Second-order perturbation theory made rigorous: a lower bound on the ³P energy of Ba⁵²⁺

In Ba⁵²⁺, N = 4 electrons move around a fixed nucleus of charge Z = 56. In atomic units their nonrelativistic Hamiltonian is H = Σ h_i + Σ 1/r_ij, with h = −½∇² − Z/r and the second sum over the 6 pairs. We bound E, the lowest energy with total spin S = 1, orbital angular momentum L = 1 and even parity, in the continuum and not just in a basis set. H conserves those and the z components of S and L, so we fix them all. States and levels of H always mean those of this sector. Working is shown rounded, but the final bounds have been verified in interval arithmetic from the exact integrals. Bounds on E are rounded outwards, and the windows between them come from the printed numbers. Some other working uses unrounded values, so its last digits may not match, and a number printed as zero may only be small.

Shells and pairs
The levels of h are −Z²/2n², which is −1568 for the K shell (1s) and −392 for the L shell (2s and 2p). Call everything orthogonal to them external, or X. There h ≥ −Z²/18 = −174.2. The lowest occupation of the shells is K²L², with a one-electron energy of −(5/4)Z² = −3920. Its only ³P term comes from the configuration 1s² 2p². Call it Φ. Here are the hydrogenic pair states ψ, with the mean number of pairs that Φ has in each. The last column is the squared norm of the part of ψ/r₁₂ in which both electrons are external.
pair | number | ⟨r₁₂⟩ | ⟨1/r₁₂⟩ | both external
1s² ¹S | 1 | 0.03906 | 35.00 | 601
1s2s ¹S | 0 | 0.1102 | 12.98 | –
1s2s ³S | 0 | 0.1118 | 10.52 | –
1s2p ¹P° | 1 | 0.09122 | 14.55 | 59.2
1s2p ³P° | 3 | 0.09610 | 12.64 | 13.7
2p² ³P | 1 | 0.1289 | 9.188 | 11.3

The upper bound
Summed over the pairs, the repulsion is 35.00 + 14.55 + 3·12.64 + 9.188 = 96.7, so the hydrogenic state has the energy −3823.3. With Z − q in place of Z in its orbitals, it has −(5/4)(Z² − q²) + 1.726(Z − q). That is least at q = 0.690, and gives E ≤ −3823.9. Hydrogenic orbitals with the separate charges 55.6 for 1s and 54 for 2p give E ≤ −3824.4.

Floors under the other states
Bazley's inequality says that 1/r₁₂ ≥ Π(Π r₁₂ Π)⁻¹Π for any projector Π on pair states. For each pair we may choose Π according to where the other electrons are, since that commutes with everything that acts on the pair. Take Π to project on the KK, KL or LL pair states, whichever makes the number of K electrons 2. The resulting Hamiltonian conserves the occupation of the shells. With two K electrons, each pair within the K and L shells keeps a repulsion of 1/⟨r₁₂⟩. All other pairs keep nothing.

In K²LX, the K and L electrons must have spin 1/2. Of such terms, 1s² 2s ²S keeps the least repulsion, 25.60 + (1/2)·9.075 + (3/2)·8.943 = 43.6. In the same way, each other occupation that occurs in the sector has a floor under its energy.
occupation | one-electron energy ≥ | lowest term | repulsion kept | floor
K²LX | −3702.2 | 1s² 2s ²S | 43.6 | −3658.7
K²X² | −3484.4 | 1s² ¹S | 25.6 | −3458.8
KL³ | −2744.0 | – | 0 | −2744.0
KL²X | −2526.2 | – | 0 | −2526.2
KLX² | −2308.4 | – | 0 | −2308.4
L⁴ | −1568.0 | – | 0 | −1568.0
L³X | −1350.2 | – | 0 | −1350.2
L²X² | −1132.4 | – | 0 | −1132.4
Of the remaining occupations that symmetry doesn't rule out, KX³ has the lowest floor, −2090.7.
Φ itself keeps a repulsion of 75.5, for an energy of −3844.5. So far, then, E ≥ −3844.5.

Treating Φ exactly
We needn't give up any repulsion in Φ. Let μ = ⟨Φ|H|Φ⟩ = −3823.3, and let R = (H − μ)Φ be the residual. Divide the states orthogonal to Φ into parts, such that H is at least the operator that equals μ + g_c on part c, and let w_c be the squared norm of R in that part. For a state aΦ + Σ χ_c, completing the square in each χ_c gives
⟨H − μ + x⟩ ≥ x|a|² + Σ [2 Re(a⟨χ_c|R⟩) + (x + g_c)|χ_c|²] ≥ [x − Σ w_c/(x + g_c)]|a|².
So E ≥ μ − x whenever every x + g_c is positive and x ≥ Σ w_c/(x + g_c). This is the Feshbach–Schur, or Löwdin, bound. Each gap g_c is a floor less μ.

Since Φ is an eigenstate of Σ h_i, R is just the part of (Σ 1/r_ij)Φ that is orthogonal to Φ. Its weight in KLX² is 59.2 + 3·13.7 = 100. Its weight in K²LX can be estimated from the spherical mean Y(r) of the potential that an outer electron feels from the others. The external part of Y times its orbital has a squared norm of ⟨Y²⟩ less the part within K and L, which is 1629 − 1396 = 232 for 2p. That adds up to 465 over the outer electrons, and with exchange and the other moves it is 361. Its whole squared norm is the variance σ² = 1436, and the lowest gap is g = 164.7. Temple's inequality would give x = σ²/g = 8.72. Our inequality with a single part needs x(x + 164.7) = 1436, or x = 8.30. But not all of R lies at the lowest floor. With one part for each occupation, x = 2.8:
part | weight w | gap g | w/(x + g)
K²LX | 361 | 164.7 | 2.2
K²X² | 11.3 | 364.5 | 0.0
KL³ | 91.5 | 1079 | 0.1
KL²X | 237 | 1297 | 0.2
KLX² | 100 | 1515 | 0.1
L⁴ | 2.42 | 2255 | 0.0
L³X | 31.2 | 2473 | 0.0
L²X² | 601 | 2691 | 0.2

Step 1
We can divide a part further by the hydrogenic shell n of its external electrons, counting the continuum as n = ∞. Beyond shell n, each has h ≥ −Z²/2(n + 1)². At each step we try separating the next shell wherever we can, as far as n = 4 for one external electron and n = 3 for two.

The Hamiltonian H′ behind the floors discards D = H − H′ ≥ 0, whose mean in Φ is Δ = 96.7 − 75.5 = 21.1. With P = |Φ⟩⟨Φ|, our bound amounts to dropping (1 − P)D(1 − P). If we drop (1 − τP)D(1 − τP) instead, R is multiplied by τ, and Φ loses (1 − τ)²Δ. Writing s = Σ w_c/(x + g_c), the condition becomes x ≥ (1 − τ)²Δ + τ²s, which at the best τ is x ≥ sΔ/(s + Δ).

Of the six divisions that we try, we list the best two.
try | x falls by
separate n = 3 in K²LX | 0.5
separate n = 3 in L²X² | 0.0
use the discarded repulsion | 0.3
So we separate n = 3 in K²LX. Then x = 2.3, with:
part | weight w | gap g | w/(x + g)
K²LX with n = 3 for X | 108 | 164.7 | 0.6
K²LX with n ≥ 4 for X | 253 | 240.9 | 1.0

Step 2
The floors don't need any repulsion in Φ. So where Π would put a pair's electron back in the L shell to make K²L², we can instead project on pairs with that electron in shell n = 3. The largest eigenvalue of r₁₂ is under 13.62/Z with a K partner and 16.81/Z with an L partner, so that shell's floor in K²LX rises by 56(2/13.62 + 1/16.81) = 11.6. But Φ then keeps only its KK repulsion, so Δ grows to 71.1.

Of the six divisions that we try, we list the best one.
try | x falls by
separate n = 4 in K²LX | 0.1
let the n = 3 electron of K²LX feel the repulsion | 0.0
use the discarded repulsion | 0.2
So we use the discarded repulsion. Then x = 2.1, with s = 2.3.

Step 3
Of the six divisions that we try, we list the best three.
try | x falls by
separate n = 4 in K²LX | 0.1
separate n = 3 in KL²X | 0.0
separate n = 3 in L²X² | 0.0
let the n = 3 electron of K²LX feel the repulsion | −0.1
We keep a try only if it lowers x by at least 0.2, before rounding. Here none does, so we stop.

The proof
Take x = 2.1. The lowest gap of any state is 164.7, so every x + g_c is positive, and Σ w_c/(x + g_c) = 107.79/166.77 + 253.39/242.99 + 11.312/366.59 + 91.481/1081.4 + 236.73/1299.2 + 100.45/1517.0 + 2.4245/2257.4 + 31.223/2475.2 + 600.81/2693.0 = 2.29. With Δ = 21.12, that makes sΔ/(s + Δ) = 2.07 ≤ x. So E ≥ μ − 2.1, with μ ≥ −3823.4.

Result
−3825.5 ≤ E ≤ −3824.4. The window of 1.1 is 1.1% of the hydrogenic state's repulsion, where Bazley's inequality alone left 20.1. For comparison, we try the hydrogenic states of four other terms, each at its best q. Three come out below our window, and the highest of those is 1s² 2s 2p ¹P°. It has a repulsion of 1.683Z, so with q = 0.673 its energy is at most −3826.3. That proves that the lowest ³P state lies at least 0.8 above the lowest ¹P° state.